Raising a lower bound with T1 and T2 operators, a few at a time: one C=S bond and one lone pair of thioacetaldehyde

Thioacetaldehyde (C₂H₄S, SMILES CC=S, with its heavy atoms numbered from the left). Its heavy atoms lie in the xy plane. Bond lengths in Å: C2–S 1.61. We keep 6 electrons in 5 atom-centred combinations of RHF/cc-pVDZ orbitals, and freeze the other 26. They are 1 = sp(C2→S), 2 = sp(S→C2), 3 = pz(C2), 4 = pz(S), 5 = p(S).

Let a_p and b_p remove an up and a down electron from orbital p, and E_pq = a_p†a_q + b_p†b_q. Then H = Σ h_pq E_pq + ½ Σ (pq|rs) (E_pq E_rs − δ_qr E_ps) is defined by these rounded integrals, with h_pq = h_qp and (pq|rs) = (qp|rs) = (rs|pq). Any others are set to zero. That can drop small repulsion integrals, apart from their mean field, which we add to h. With that and the rounding, this H is only a model of the active space. Energies are in millihartree.
h11 = −2670, h22 = −2621, h33 = −2153, h44 = −2328, h55 = −2319, h12 = −551, h15 = 8, h25 = 2, h34 = −128
(11|11) = 818, (11|22) = 465, (11|33) = 608, (11|44) = 347, (11|55) = 341, (22|22) = 602, (22|33) = 352, (22|44) = 469, (22|55) = 460, (33|33) = 607, (33|44) = 292, (33|55) = 279, (44|44) = 475, (44|55) = 417, (55|55) = 464
(12|12) = 20, (13|13) = 71, (14|14) = 3, (15|15) = 5, (23|23) = 5, (24|24) = 51, (25|25) = 46, (34|34) = 6, (45|45) = 26
(11|12) = 35, (11|15) = −4, (22|12) = 40, (22|15) = −2, (22|34) = 9, (33|12) = 11, (33|15) = −2, (33|34) = −11, (44|12) = 12, (55|12) = 11
(12|34) = 7, (13|14) = 6, (13|23) = 6, (13|24) = 20, (14|23) = 3, (14|24) = 3, (15|25) = 4, (23|24) = 10

E₀ is the lowest energy of this finite-basis H for N↑ = 3 up and N↓ = 3 down electrons. Write u_p = a_p†a_p and d_p = b_p†b_p for the occupations. ⟨H⟩ is linear in the moments, the expectation values of normal-ordered products, which make up the reduced density matrices (RDMs). As H is real, we can take the state to be real, so that a product and its adjoint have the same moment. We also average every state over exchanging up and down, so that ⟨d1⟩ = ⟨u1⟩ and so on. Minimizing ⟨H⟩ over all values of the moments that meet a chosen set of necessary conditions is a semidefinite program, and gives a lower bound (the variational 2-RDM method, or bootstrap).

The N-representability conditions that we impose are:
- Sum rules: ⟨(N↑ − 3)X⟩ = ⟨(N↓ − 3)X⟩ = 0, where X is 1, a_p†a_q or b_p†b_q.
- The square O†O has ⟨O†O⟩ ≥ 0 for every real combination O of the operators in a chosen basis, so that their moment matrix ⟨A†B⟩ is positive semidefinite. It has a block for each way of changing N↑ and N↓, up to exchanging them: a†a (with b†b and 1), a†b, aa, ba, a†a†, a†b†, a and a†. Complete blocks give the P (pair), Q (hole pair) and G (particle–hole) conditions.

For a cubic operator O, the three-body terms cancel in the anticommutator {O†, O} = O†O + OO†, which we take as its square. So ⟨{O†, O}⟩ ≥ 0 is one more condition on the same moments (Erdahl). Cubic operators in the basis get blocks of their own, with entries ⟨{A†, B}⟩. The blocks are a†aa (with b†ba) and b†aa, which if complete give the T2 condition, and aaa and baa, which give T1. As in the T2′ condition, block a†aa can also take linear operators L′ and L″, through ⟨(O + L′)†(O + L′) + (O + L″)(O + L″)†⟩ ≥ 0.

This H is small enough to diagonalize, so we do that first. To make a trial state, we take the main kets of the exact lowest state, and optimize and round their amplitudes. This trial state, which we don't normalize, gives an upper bound. In its kets, pq creates the singlet pair a_p†b_q† + a_q†b_p†, and pp creates a_p†b_p†.
ψ = 500|11 44 55⟩ + 489|12 34 55⟩ + 430|11 34 55⟩ + 423|12 44 55⟩ + 399|22 34 55⟩ + 278|22 44 55⟩ + 253|22 33 55⟩ + 237|12 33 55⟩ + 174|11 33 55⟩ + 36|13 24 55⟩ − 29|11 22 55⟩ − 19|11 22 44⟩ − 17|33 44 55⟩ − 14|11 22 34⟩ − 10|22 33 44⟩ − 9|12 33 44⟩ − 7|11 33 44⟩
Its energy is U ≈ −9563.088, and its correlation energy, counted from the determinant of its most occupied natural orbitals, is 45. The orbitals hold 1.08, 0.92, 0.81, 1.19 and 2.00 electrons. By the gap we mean U minus the lower bound, and by a gain or loss a rise or fall of the lower bound. We also use E₀ to judge our progress and decide when to stop.

We start with every linear and quadratic operator in the basis. The bound is then −9564.622.

At each step we look for single operators or small groups that would rule out the current minimizer, and shortlist them, mainly by cheap estimates that use ψ. We try each candidate by solving again, and keep the one that raises the bound most per operator. Those that we show or work through are picked afterwards: the winner, and a sample that favours large gains and violations. Choices are made before rounding, and ties or very near ties are broken arbitrarily. Gains, losses and computed bounds follow from the rounded gaps, so a very small gain or loss shows as zero. Moments, matrix entries, weights and other diagnostics are each rounded from unrounded values, so they can disagree in the last digits, or show as zero when small. Numbers are computed in floating point unless they are called proved. Proved bounds are rounded outwards, and the windows between them come from the printed numbers, as do percentages. By the minimizer we mean the optimal moments, taken near their analytic centre if they aren't unique.

The dual solution is a certificate: it writes ⟨H⟩ as the bound plus nonnegative terms, such as weighted squares. A term's slack is its value in ψ, so the slacks add up to the gap and show where the bound, or ψ, falls short. In a tight certificate, an operator's square can therefore have a large weight only if the operator nearly annihilates ψ. A certificate's split into squares isn't unique, so squares that we quote in different places can come from different splits. If a square averages to −v at the minimizer, forcing it up to zero should raise the bound by about kv²/2, where k is its stiffness. A new operator often gains more than that, since it allows other squares too. One extra solve gives the stiffness of every square: 1/k = gᵀ(∇²Φ)⁻¹g, where g is the gradient of that average with respect to the independent moments, and Φ = −μ Σ log det is the interior-point solver's barrier, summed over the blocks and scalar inequalities, at the central path's point with μ = gap/200.

Step 1. The gap is 1.534. We try 14 candidates, and show 7.
Terms with most slack, taking at most one from each block: the square of u1 + d1 + 0.97 u3 − 1.04 + … with weight 107 has 0.41; the square of a2†b2 − 0.81 a4†b3 + 0.63 a4†b4 + 0.5 a1†b1 + … with weight 135 has 0.12.
add | lowest eigenvector of the enlarged matrix | eigenvalue −v | eigenvector's square in ψ | k | kv²/2 | gain
a2†a4a3, b1†b3a3, b1†b4a4, b2†b4a4 | 0.8 a2†a4a3 + 0.5 b1†b4a4 − 0.4 b1†b3a3 + 0.2 b2†b4a4 | −0.0014 | 0.00090 | 110000 | 0.11 | 0.099
b1†a2a1, b3†a4a1, b4†a3a1, b4†a3a2 | 0.8 b1†a2a1 + 0.5 b4†a3a1 + 0.3 b3†a4a1 + 0.2 b4†a3a2 | −0.0016 | 0.00036 | 170000 | 0.22 | 0.203
b1†a2a1, b3†a4a1, b4†a3a1, b4†a3a2, b4†a4a2 | 0.6 b3†a4a1 + 0.5 b1†a2a1 + 0.4 b4†a3a1 + 0.3 b4†a3a2 + … | −0.0022 | 0.00034 | 94000 | 0.23 | 0.360
b4†a2a1 | b4†a2a1 | −0.00012 | 0.00054 | 550000 | 0.004 | 0.004
b3a3a1, b4a3a1, b3a3a2, b4a4a2 | 0.8 b3a3a2 − 0.4 b4a3a1 + 0.4 b3a3a1 − 0.2 b4a4a2 | −0.0018 | 0.00061 | 74000 | 0.12 | 0.146
b3a3a1, b4a3a1, b3a3a2, b4a4a2, b2a4a3 | 0.7 b3a3a2 − 0.4 b4a3a1 + 0.4 b2a4a3 + 0.3 b3a3a1 + … | −0.0022 | 0.00038 | 70000 | 0.17 | 0.179
b3a3a1, b3a4a1, b3a3a2 | 0.8 b3a3a2 − 0.6 b3a4a1 + 0.3 b3a3a1 | −0.0010 | 0.00027 | 170000 | 0.085 | 0.087
We keep b1†a2a1, b3†a4a1, b4†a3a1, b4†a3a2 and b4†a4a2. To see why b3†a4a1 and b4†a4a2 go together, note that b3†a4a1|11 44 55⟩ = −b4†a4a2|12 34 55⟩. These kets have amplitudes 500 and 489 in ψ, so they cancel in b3†a4a1 + b4†a4a2. Its square averages to 0.038 in ψ, against 0.22 for b3†a4a1 alone. The new certificate has b4†a4a2 in the square of b3†a4a1 + 0.68 b4†a4a2 + 0.38 b4†a3a2 + 0.3 b4†a3a1 + …, with weight 155.

Step 2. The gap is 1.174. We try 19 candidates, and show 9.
(a) For A = b5†b2a5,
⟨{A†, A}⟩ = ⟨u5⟩ − ⟨u2u5⟩ + ⟨u2d5⟩ − ⟨u5d5⟩ = −0.000037
So O = A has ⟨{O†, O}⟩ = −0.000037, against 0 in ψ.
Adding b5†b2a5 would give the enlarged matrix the lowest eigenvalue −0.000037, whose eigenvector's square has stiffness 230000, which suggests a gain of less than 0.001. It gains 0.001.
(b) The minimizer has ⟨a1†b4†b3a2⟩ = 0.2604 (0.2583 in ψ; coefficient 28 in ⟨H⟩, counting every term with this moment) and ⟨u3d4⟩ = 0.3209 (0.3191 in ψ). For A = b1†a2a1, B = b4†a3a2, C = b3†a3a1 and D = b4†a4a2,
⟨{A†, A}⟩ = ⟨u1⟩ + ⟨u1u2⟩ − ⟨u1d1⟩ − ⟨u1d2⟩ = 0.00118
⟨{A†, B}⟩ = ⟨a1†b3†b1a4⟩ = −0.00215, ⟨{B†, B}⟩ = ⟨u4⟩ + ⟨u2u3⟩ − ⟨u2d4⟩ − ⟨u3d4⟩ = 0.2214
⟨{A†, C}⟩ = −⟨a1†b3†b2a3⟩ = −0.00056, ⟨{B†, C}⟩ = −⟨a1†b4†b3a2⟩ = −0.26040, ⟨{C†, C}⟩ = ⟨u3⟩ + ⟨u1u3⟩ − ⟨u1d3⟩ − ⟨u3d3⟩ = 0.3393
⟨{A†, D}⟩ = ⟨a1†b4†b1a4⟩ = 0.0154, ⟨{B†, D}⟩ = ⟨u2a3†a4⟩ − ⟨d4a3†a4⟩ = −0.0839, ⟨{C†, D}⟩ = 0, ⟨{D†, D}⟩ = ⟨u4⟩ + ⟨u2u4⟩ − ⟨u2d4⟩ − ⟨u4d4⟩ = 0.338
So O = A − 0.8B − 0.6C − 0.24D has ⟨{O†, O}⟩ = −0.0010, against 0.00024 in ψ.
Adding b3†a3a1 would give eigenvalue −0.00059 and stiffness 410000, so we expect 0.071. It gains 0.083.
Gains from other candidates: b1†a4a3 → 0.045; b2†a2a1 → 0.087; b2†a4a3 → 0.004; b3†a4a2 → 0.042; b4†a4a1 → 0.091; b5†a5a1 → 0.006; b2a2a1 and b5a5a2 → 0.020.
We keep b4†a4a1, which takes two electrons from sp(C2→S) and pz(S) and puts one into pz(S). Note that (b4†a3a2)†|11 44 55⟩ = (b4†a4a1)†|12 34 55⟩. These kets have amplitudes 500 and 489 in ψ, so they cancel in the adjoint of b4†a3a2 − b4†a4a1. Its square averages to 0.032 in ψ, against 0.22 for b4†a3a2 alone. The new certificate has b4†a4a1 in the square of b4†a3a2 − 0.9 b4†a4a1 − 0.57 b1†a2a1 + 0.11 b4†a3a1 + …, with weight 74, and its cross terms with b4†a4a1 supply −15 of the coefficient −24 of ⟨u1a3†a4⟩ in ⟨H⟩.

Step 3. The gap is 1.083. We try 21 candidates, and show 8.
For A = b5†a5a3,
⟨{A†, A}⟩ = ⟨u5⟩ + ⟨u3u5⟩ − ⟨u3d5⟩ − ⟨u5d5⟩ = −0.00059
So O = A has ⟨{O†, O}⟩ = −0.00059, against 0 in ψ.
Adding b5†a5a3 would give eigenvalue −0.00059 and stiffness 220000, so we expect 0.038. It gains 0.037.
Other candidates:
add | eigenvector | −v | in ψ | k | kv²/2 | gain
b5†b1a5 | b5†b1a5 | −0.000094 | 0 | 110000 | <0.001 | 0.002
b5†b2a5 | b5†b2a5 | −0.000039 | 0 | 240000 | <0.001 | 0.001
b1†a4a3 | 0.8 b1†a4a3 − 0.4 b3†a4a1 − 0.3 b4†a3a1 − 0.3 b4†a3a2 + … | −0.00086 | 0.00023 | 160000 | 0.059 | 0.083
b3†a3a1 | 0.8 b4†a3a2 + 0.3 b3†a3a1 + 0.3 b4†a3a1 + 0.2 b3†a4a1 + … | −0.00046 | 0.00010 | 420000 | 0.044 | 0.066
b3†a4a2 | 0.8 b3†a4a1 + 0.5 b4†a4a2 + 0.2 b4†a3a1 − 0.2 b3†a4a2 + … | −0.00019 | 0.00017 | 890000 | 0.016 | 0.028
b1a2a1, b5a5a1 | b1a2a1 − 0.03 b5a5a1 | −0.00020 | 0.00070 | 880000 | 0.018 | 0.020
b3a4a3 | b3a4a3 | −0.000050 | 0.00058 | 260000 | <0.001 | 0.001
We keep b1†a4a3, which takes two electrons from pz(C2) and pz(S) and puts one into sp(C2→S). The new certificate has b1†a4a3 in the square of b1†a2a1 − 0.85 b1†a4a3 + 0.74 b4†a3a2 + 0.12 b3†a4a1 + …, with weight 118, and its cross terms with b1†a4a3 supply 24 of the coefficient 142 of ⟨a1†b1†b3a3⟩ in ⟨H⟩.

Step 4. The gap is 1.000. We try 18 candidates, and show 7.
Slack in each block or other part of the certificate, leaving out any that rounds to zero: a†a 0.58, a†b 0.03, ba 0.04, a†a† 0.08, a†b† 0.19, b†aa 0.08.
Terms with most slack: the square of u1 + d1 − 0.62 a1†a2 − 0.87 + … with weight 258 has 0.25; the square of a1†b2† − a2†b1† + 0.42 a3†b4† − 0.42 a4†b3† + … with weight 161 has 0.07; the square of b3†a4a1 + 0.68 b1†a2a1 + 0.59 b4†a3a2 + 0.55 b4†a4a2 + … with weight 116 has 0.07.
Gains from some candidates: b1†a4a1, b2†a4a2 and b3†a2a1 → 0.118; b2†a2a1 → 0.026; b3†a3a1 → 0.038; b3†a4a2 → 0.021; b4†a2a1 → 0.017; b5†a5a3 → 0.039; b1a2a1 and b5a5a1 → 0.034.
A larger group can help where its members can't. So when progress is slow, we may also add many of a block's operators at once, and repeatedly drop those that the certificate needs least. Of the groups along the way that are small enough for one step (never over 14) and keep over 15% of the gain that the pruning starts with, we take the one that gains most per operator. Blocks that are hardly violated or lack fewer than four operators are left out. A dash means that the operators added gain too little to be worth pruning, or that pruning left no such group. In block a†aa the pruning starts from only 64 of the missing operators.
block | lowest eigenvalue if complete | missing operators | gain from all | group left by pruning | its gain | per operator
a†aa | −0.0023 | 185 | 0.963 | b3†b2a2, b4†b2a1, b4†b1a2 | 0.047 | 0.016
b†aa | −0.0011 | 43 | 0.627 | b1†a3a1, b2†a3a2, b4†a2a1 | 0.196 | 0.065
baa | −0.0010 | 50 | 0.548 | b1a2a1, b2a2a1, b3a3a1, b4a3a1, b4a4a1, b5a5a1, b3a3a2, b4a4a2, b5a5a2 | 0.383 | 0.043
We keep b1†a3a1, b2†a3a2 and b4†a2a1.

Step 5. The gap is 0.804. We try 31 candidates.
As a check, we then solve for each operator not yet in block b†aa, with these gains: b1†a4a1 → 0.004; b1†a5a1 → 0.001; b1†a3a2 → 0.006; b1†a4a2 → 0.040; b1†a5a2 → 0.001; b1†a5a3 → 0.001; b1†a5a4 → 0.001; b2†a2a1 → 0.011; b2†a3a1 → 0.008; b2†a4a1 → 0.024; b2†a5a1 → 0.000; b2†a4a2 → 0.004; b2†a5a2 → 0.001; b2†a4a3 → 0.002; b2†a5a3 → 0.001; b2†a5a4 → 0.001; b3†a2a1 → 0.005; b3†a3a1 → 0.011; b3†a5a1 → 0.000; b3†a3a2 → 0.004; b3†a4a2 → 0.021; b3†a5a2 → 0.000; b3†a4a3 → 0.006; b3†a5a3 → 0.000; b3†a5a4 → 0.000; b4†a5a1 → 0.000; b4†a5a2 → 0.000; b4†a4a3 → 0.028; b4†a5a3 → 0.000; b4†a5a4 → 0.000; b5†a2a1 → 0.000; b5†a3a1 → 0.000; b5†a4a1 → 0.000; b5†a5a1 → 0.003; b5†a3a2 → 0.000; b5†a4a2 → 0.000; b5†a5a2 → 0.001; b5†a4a3 → 0.000; b5†a5a3 → 0.011; b5†a5a4 → 0.000.
The best of these is also the best of our candidates. We keep b1†a4a2, which takes two electrons from sp(S→C2) and pz(S) and puts one into sp(C2→S).

Step 6. The gap is 0.764. We try 30 candidates, and show 9.
(a) For A = b4†a2a1, B = b1†a3a1 and C = b1†a3a2,
⟨{A†, A}⟩ = ⟨u4⟩ + ⟨u1u2⟩ − ⟨u1d4⟩ − ⟨u2d4⟩ = 0.000235
⟨{A†, B}⟩ = −⟨a1†b2†b3a4⟩ = −0.00755, ⟨{B†, B}⟩ = ⟨u1⟩ + ⟨u1u3⟩ − ⟨u1d1⟩ − ⟨u1d3⟩ = 0.289
⟨{A†, C}⟩ = ⟨a1†b1†b4a3⟩ = −0.0027, ⟨{B†, C}⟩ = −⟨d1a1†a2⟩ + ⟨u3a1†a2⟩ = −0.067, ⟨{C†, C}⟩ = ⟨u1⟩ − ⟨u1d2⟩ − ⟨u1d3⟩ + ⟨u2u3⟩ = 0.27
So O = A + 0.03B + 0.02C has ⟨{O†, O}⟩ = −0.000038, against 0.00020 in ψ.
Adding b1†a3a2 would give eigenvalue −0.00014 and stiffness 2800000, so we expect 0.027. It gains 0.019.
(b) The minimizer has ⟨a2†b4†b2a4⟩ = −0.0142 (−0.0132 in ψ; coefficient 102 in ⟨H⟩) and ⟨a2†b2†b3a3⟩ = −0.0025 (−0.0039 in ψ; coefficient 10 in ⟨H⟩). For A = b2†a2a1, B = b2†a4a3, C = b3†a4a2 and D = b4†a4a1,
⟨{A†, A}⟩ = ⟨u2⟩ + ⟨u1u2⟩ − ⟨u1d2⟩ − ⟨u2d2⟩ = 0.000886
⟨{A†, B}⟩ = ⟨a1†a2†a4a3⟩ = −0.000550, ⟨{B†, B}⟩ = ⟨u2⟩ − ⟨u2d3⟩ − ⟨u2d4⟩ + ⟨u3u4⟩ = 0.00049
⟨{A†, C}⟩ = ⟨a1†b3†b2a4⟩ = −0.00691, ⟨{B†, C}⟩ = −⟨a2†b2†b3a3⟩ = 0.00248, ⟨{C†, C}⟩ = ⟨u3⟩ + ⟨u2u4⟩ − ⟨u2d3⟩ − ⟨u3d4⟩ = 0.1362
⟨{A†, D}⟩ = −⟨a2†b4†b2a4⟩ = 0.01425, ⟨{B†, D}⟩ = −⟨a1†b2†b4a3⟩ = −0.00709, ⟨{C†, D}⟩ = −⟨a1†b3†b4a2⟩ = −0.1930, ⟨{D†, D}⟩ = ⟨u4⟩ + ⟨u1u4⟩ − ⟨u1d4⟩ − ⟨u4d4⟩ = 0.3065
So O = A − 0.4B − 0.2C − 0.18D has ⟨{O†, O}⟩ = −0.00010, against 0.00038 in ψ.
Adding b2†a2a1, b2†a4a3 and b3†a4a2 would give eigenvalue −0.00055 and stiffness 260000, so we expect 0.039. They gain 0.104, and separately they gain 0.011, 0.003 and 0.018.
Gains from other candidates: b2†a2a1 → 0.011; b2†a2a1 and b3†a4a2 → 0.066; b2†a4a1 → 0.018; b2†a4a2 → 0.018; b5†a5a1 → 0.001; b5†a5a3 → 0.009; b1a2a1 and b5a5a1 → 0.001.
We keep b2†a2a1, b2†a4a3 and b3†a4a2.

Step 7. The gap is 0.660. We try 29 candidates, and show 10.
Terms with most slack: the square of u1 + d1 − 0.72 a1†a2 − 0.72 + … with weight 207 has 0.21; the square of b4†a2a1 − 0.07 b2†a3a2 − 0.04 b1†a4a2 + … with weight 327 has 0.06; the square of a5†b5† + 0.3 a2†b2† + 0.27 a1†b1† + 0.23 a1†b2† + … with weight 355 has 0.05.
(a) For A = b4†a2a1, B = b1†a4a2 and C = b2†a4a1,
⟨{A†, A}⟩ = ⟨u4⟩ + ⟨u1u2⟩ − ⟨u1d4⟩ − ⟨u2d4⟩ = 0.00028
⟨{A†, B}⟩ = ⟨a1†b1†b4a4⟩ = −0.00387, ⟨{B†, B}⟩ = ⟨u1⟩ − ⟨u1d2⟩ − ⟨u1d4⟩ + ⟨u2u4⟩ = 0.181
⟨{A†, C}⟩ = −⟨a2†b2†b4a4⟩ = 0.00699, ⟨{B†, C}⟩ = −⟨a1†b1†b2a2⟩ = −0.2120, ⟨{C†, C}⟩ = ⟨u2⟩ + ⟨u1u4⟩ − ⟨u1d2⟩ − ⟨u2d4⟩ = 0.267
So O = A − 0.1B − 0.1C has ⟨{O†, O}⟩ = −0.00010, against 0.00014 in ψ.
Adding b2†a4a1 would give eigenvalue −0.00018 and stiffness 2600000, so we expect 0.042. It gains 0.060.
(b) For A = b4†a2a1, B = b2†a3a2, C = b1†a4a2 and D = b1†a3a2,
⟨{A†, A}⟩ = ⟨u4⟩ + ⟨u1u2⟩ − ⟨u1d4⟩ − ⟨u2d4⟩ = 0.000278
⟨{A†, B}⟩ = ⟨a1†b2†b4a3⟩ = 0.00741, ⟨{B†, B}⟩ = ⟨u2⟩ + ⟨u2u3⟩ − ⟨u2d2⟩ − ⟨u2d3⟩ = 0.261
⟨{A†, C}⟩ = ⟨a1†b1†b4a4⟩ = −0.00387, ⟨{B†, C}⟩ = −⟨a1†b3†b4a2⟩ = −0.193, ⟨{C†, C}⟩ = ⟨u1⟩ − ⟨u1d2⟩ − ⟨u1d4⟩ + ⟨u2u4⟩ = 0.181
⟨{A†, D}⟩ = ⟨a1†b1†b4a3⟩ = −0.0027, ⟨{B†, D}⟩ = ⟨a1†a2⟩ − ⟨d2a1†a2⟩ − ⟨d3a1†a2⟩ = 0.067, ⟨{C†, D}⟩ = −⟨d1a3†a4⟩ + ⟨u2a3†a4⟩ = −0.032, ⟨{D†, D}⟩ = ⟨u1⟩ − ⟨u1d2⟩ − ⟨u1d3⟩ + ⟨u2u3⟩ = 0.27
So O = A − 0.07B − 0.05C + 0.02D has ⟨{O†, O}⟩ = −0.00012, against 0.000080 in ψ.
Adding b1†a3a2 would give eigenvalue −0.00016 and stiffness 4900000, so we expect 0.063. It gains 0.054.
Gains from other candidates: b1†a4a1 → 0.050; b1†a5a1 → 0.002; b2†a3a1 → 0.047; b2†a4a2 → 0.052; b2†a5a2 → 0.002; b3†a3a1 → 0.039; b3†a3a2 → 0.040; b3†a4a3 → 0.035.
We keep b2†a4a1, which takes two electrons from sp(C2→S) and pz(S) and puts one into sp(S→C2).

Step 8. The gap is 0.600. We try 30 candidates, and show 6.
Slack by part: a†a 0.25, a†b 0.03, ba 0.07, a†a† 0.03, a†b† 0.12, b†aa 0.10.
add | eigenvector | −v | in ψ | k | kv²/2 | gain
b1†a5a1 | 0.7 b2†a2a1 − 0.6 b1†a2a1 − 0.3 b4†a4a1 − 0.007 b1†a5a1 + … | −0.000012 | 0.000026 | 5500000 | <0.001 | 0.002
b3†a2a1 | 0.9 b4†a2a1 + 0.5 b3†a2a1 − 0.1 b2†a4a1 − 0.09 b1†a4a2 + … | −0.00015 | 0.000083 | 770000 | 0.009 | 0.018
b3†a3a1 | 0.7 b3†a3a1 + 0.6 b4†a3a2 + 0.3 b2†a2a1 + 0.2 b4†a4a1 + … | −0.00028 | 0.000021 | 520000 | 0.020 | 0.033
b3†a3a2 | 0.6 b1†a2a1 + 0.5 b3†a3a2 + 0.4 b4†a4a2 + 0.3 b4†a3a1 + … | −0.00034 | 0.000009 | 200000 | 0.012 | 0.031
b3†a5a2 | b4†a2a1 − 0.09 b1†a4a2 + 0.08 b1†a3a1 − 0.007 b3†a5a2 + … | −0.000011 | 0.00010 | 14000000 | 0.001 | 0.002
b5†a5a1 | 0.7 b5†a5a1 − 0.5 b2†a2a1 − 0.4 b1†a2a1 − 0.2 b3†a4a1 + … | −0.00028 | 0.000030 | 320000 | 0.013 | 0.016
We keep b3†a3a1, which takes two electrons from sp(C2→S) and pz(C2) and puts one into pz(C2). Note that (b4†a3a2)†|11 44 55⟩ = −(b3†a3a1)†|12 34 55⟩. These kets have amplitudes 500 and 489 in ψ, so they cancel in the adjoint of b4†a3a2 + b3†a3a1. Its square averages to 0.038 in ψ, against 0.22 for b4†a3a2 alone. The new certificate has b3†a3a1 in the square of b4†a3a2 + 0.88 b3†a3a1 + 0.45 b2†a2a1 + 0.4 b2†a4a3 + …, with weight 85.

Step 9. The gap is 0.567. We try 31 candidates, and show 7.
add | eigenvector | −v | in ψ | k | kv²/2 | gain
u5a3, d5a3, b5†b3a5 | 0.7 b5†b3a5 + 0.5 u5a3 − 0.5 d5a3 | −0.00024 | 0 | 40000 | 0.001 | 0.002
b1†a4a1, b1†a3a2, b3†a4a3 | 0.6 b3†a4a3 + 0.5 b2†a4a1 + 0.4 b1†a4a2 − 0.4 b2†a3a2 + … | −0.00034 | 0.000012 | 400000 | 0.023 | 0.051
b1†a3a2 | 0.7 b2†a4a1 − 0.6 b2†a3a2 + 0.4 b1†a4a2 + 0.1 b1†a3a2 + … | −0.00012 | 0.000014 | 1300000 | 0.009 | 0.016
b1†a5a2 | 0.7 b2†a2a1 − 0.7 b1†a2a1 − 0.1 b3†a4a2 − 0.01 b1†a5a2 + … | −0.000020 | 0.000027 | 4100000 | 0.001 | 0.003
b3†a3a2 | 0.6 b2†a2a1 − 0.5 b3†a3a2 − 0.4 b1†a2a1 − 0.3 b4†a4a2 + … | −0.00019 | 0.000023 | 440000 | 0.008 | 0.025
b4†a4a3 | 0.9 b4†a4a3 − 0.4 b1†a3a1 − 0.3 b2†a3a2 + 0.2 b4†a2a1 + … | −0.00013 | 0.000013 | 1400000 | 0.012 | 0.023
b5†a5a1 | 0.6 b5†a5a1 − 0.5 b2†a2a1 + 0.3 b3†a3a1 + 0.3 b4†a4a1 + … | −0.00031 | 0.000036 | 190000 | 0.009 | 0.019
We keep b3†a3a2, which takes two electrons from sp(S→C2) and pz(C2) and puts one into pz(C2). Note that (b3†a3a2)†|12 34 55⟩ = −(b4†a4a2)†|12 34 55⟩ and (b3†a3a2)†|13 24 55⟩ = (b4†a4a2)†|12 34 55⟩. In ψ, |12 34 55⟩ and |13 24 55⟩ have amplitudes 489 and 36, so they cancel in the adjoint of b3†a3a2 + 0.93 b4†a4a2. Its square averages to 0.0007 in ψ, against 0.31 for b3†a3a2 alone. The new certificate has b3†a3a2 in the square of b2†a2a1 − 0.45 b3†a4a2 − 0.4 b3†a3a2 − 0.33 b4†a4a2 + …, with weight 140.

In tables, O combines the new operators, and perhaps some already in the basis, so that its square has a negative average at the minimizer.

Steps 10 to 16, showing only what we keep:
step | gap | add | O | ⟨{O†, O}⟩ | in ψ | gain
10 | 0.542 | b4†a4a3 | b4†a4a3 − 0.9 b1†a3a1 − 0.9 b2†a3a2 | −0.00025 | 0.000010 | 0.040
11 | 0.502 | b3†a2a1 | b4†a2a1 + 0.6 b3†a2a1 − 0.1 b1†a4a2 − 0.1 b2†a4a1 | −0.00020 | 0.00019 | 0.028
12 | 0.474 | b5†a5a1 | b2†a2a1 − 0.7 b5†a5a1 − 0.27 b3†a4a2 − 0.22 b4†a3a2 + 0.12 b3†a4a1 | −0.00016 | 0.000025 | 0.015
13 | 0.459 | b1†a5a2 | (no short one found with round coefficients and a sizeable violation) | – | – | 0.007
14 | 0.452 | b1†a3a2 | b2†a4a1 − b4†a4a3 − 0.64 b2†a3a2 + 0.56 b1†a4a2 + 0.22 b1†a3a2 | −0.00019 | 0.000038 | 0.006
15 | 0.446 | b1†a4a1 | b2†a4a1 + 0.7 b1†a4a2 − 0.5 b3†a2a1 + 0.49 b1†a3a1 + 0.32 b1†a3a2 − 0.14 b1†a4a1 | −0.00015 | 0.000034 | 0.010
16 | 0.436 | b2†a4a2 | b4†a4a3 + 0.72 b1†a4a1 + 0.66 b2†a4a2 + 0.28 b1†a4a2 + 0.28 b2†a4a1 | −0.00017 | 0.000023 | 0.013

Step 17. The gap is 0.423. We try 31 candidates, and show 4.
Slack by part: a†a 0.227, a†b 0.011, ba 0.030, a†a† 0.002, a†b† 0.111, b†aa 0.042.
Terms with most slack: the square of u1 + d1 − 0.76 a1†a2 − 0.76 b1†b2 + … with weight 163 has 0.22; the square of a2†b4† + a4†b2† + 0.85 a1†b4† + 0.85 a4†b1† + … with weight 80 has 0.06.
Gains from some candidates: b1†a5a3, b2†a5a3 and b5†a3a1 → 0.003; b3†a5a2 → 0.002; b3†a4a3 → 0.004; b5†a2a1 and b5†a4a3 → 0.002.
We again add many operators at once and prune them. In block a†aa the pruning starts from only 64 of the missing operators.
block | lowest eigenvalue if complete | missing operators | gain from all | group left by pruning | its gain | per operator
a†aa | −0.0010 | 185 | 0.386 | – | – | –
b†aa | −0.00034 | 26 | 0.050 | b2†a5a1, b2†a5a2, b3†a5a4, b4†a5a3, b4†a5a4, b5†a2a1, b5†a4a3 | 0.028 | 0.0040
baa | −0.00035 | 50 | 0.050 | b1a2a1, b2a2a1, b3a3a1, b3a4a1, b4a4a1, b5a5a1, b3a3a2, b4a4a2 | 0.030 | 0.0038
We keep b2†a5a1, b2†a5a2, b3†a5a4, b4†a5a3, b4†a5a4, b5†a2a1 and b5†a4a3.

Steps 18 and 19, showing only what we keep:
step | gap | add | O | ⟨{O†, O}⟩ | in ψ | gain
18 | 0.395 | b5†a5a3 | b5†a5a3 | −0.000066 | 0 | 0.006
19 | 0.389 | b2†a3a1 | b4†a4a3 + 0.68 b1†a3a2 + 0.5 b2†a3a1 + 0.35 b2†a4a2 − 0.31 b2†a4a1 − 0.21 b1†a3a1 | −0.000072 | 0.000020 | 0.006

At steps 1, 12 and 18 we also tried adding many operators at once and pruning them, but got no better small group. With 33 operators added, the bound is −9563.471 and the gap is 0.383. We stop here to keep the program small.

To judge what completing one block would gain, we can add up kv²/2 over the negative eigenvectors that it would have at the last minimizer:
block | lowest eigenvalue | Σ kv²/2 | gain
a†aa | −0.00085 | 0.44 | 0.347
b†aa | −0.000081 | 0.005 | 0.010
aaa | 0 | 0 | 0.000
baa | −0.000063 | 0.004 | 0.015
Completing every cubic block would leave a gap of 0.036.

To see which of the first 18 choices still matter, we take each out of the final basis in turn:
operators | gain when added | loss if removed now
b1†a2a1, b3†a4a1, b4†a3a1, b4†a3a2, b4†a4a2 | 0.360 | 0.273
b4†a4a1 | 0.091 | 0.019
b1†a4a3 | 0.083 | 0.024
b1†a3a1, b2†a3a2, b4†a2a1 | 0.196 | 0.070
b1†a4a2 | 0.040 | 0.004
b2†a2a1, b2†a4a3, b3†a4a2 | 0.104 | 0.096
b2†a4a1 | 0.060 | 0.005
b3†a3a1 | 0.033 | 0.021
b3†a3a2 | 0.025 | 0.012
b4†a4a3 | 0.040 | 0.012
b3†a2a1 | 0.028 | 0.013
b5†a5a1 | 0.015 | 0.001
b1†a5a2 | 0.007 | 0.013
b1†a3a2 | 0.006 | 0.006
b1†a4a1 | 0.010 | 0.009
b2†a4a2 | 0.013 | 0.009
b2†a5a1, b2†a5a2, b3†a5a4, b4†a5a3, b4†a5a4, b5†a2a1, b5†a4a3 | 0.028 | 0.036
b5†a5a3 | 0.006 | 0.010

The sum-of-squares certificate for the conditions that we chose, rounded to rational numbers and verified in exact arithmetic, proves E₀ ≥ −9563.472. These are some of its main squares:
weight | operator | slack
374 | b2†a3a2 + 0.82 b1†a3a1 − 0.19 b1†a4a1 − 0.17 b2†a4a1 + … | 0.0001
299 | b5†a2a1 + 0.63 b5†a4a3 − 0.42 b4†a5a3 + 0.37 b4†a5a4 + … | 0.011
250 | b4†a3a2 + 0.57 b3†a3a1 + 0.48 b1†a4a3 + 0.27 b2†a4a3 + … | 0.008
243 | b2†a2a1 − 0.4 b2†a4a3 + 0.35 b1†a2a1 − 0.33 b3†a4a2 + … | 0.003
145 | b1†a2a1 − 0.74 b2†a4a3 − 0.55 b1†a4a3 + 0.51 b4†a4a1 + … | 0.005
98 | b4†a4a3 − 0.73 b2†a4a1 − 0.46 b1†a3a1 − 0.41 b1†a4a2 + … | 0.001
Note that b2†a4a1|11 44 55⟩ = −b1†a3a1|12 34 55⟩. These kets have amplitudes 500 and 489 in ψ, so they cancel in b2†a4a1 + b1†a3a1. Its square averages to 0.038 in ψ, against 0.27 for b2†a4a1 alone.

With the trial state, we have proved −9563.472 ≤ E₀ ≤ −9563.088, a window of 0.384, or 0.85% of ψ's correlation energy. Our earlier diagonalization gave E₀ ≈ −9563.112, so the lower bound is off by 0.360 and the upper by 0.024.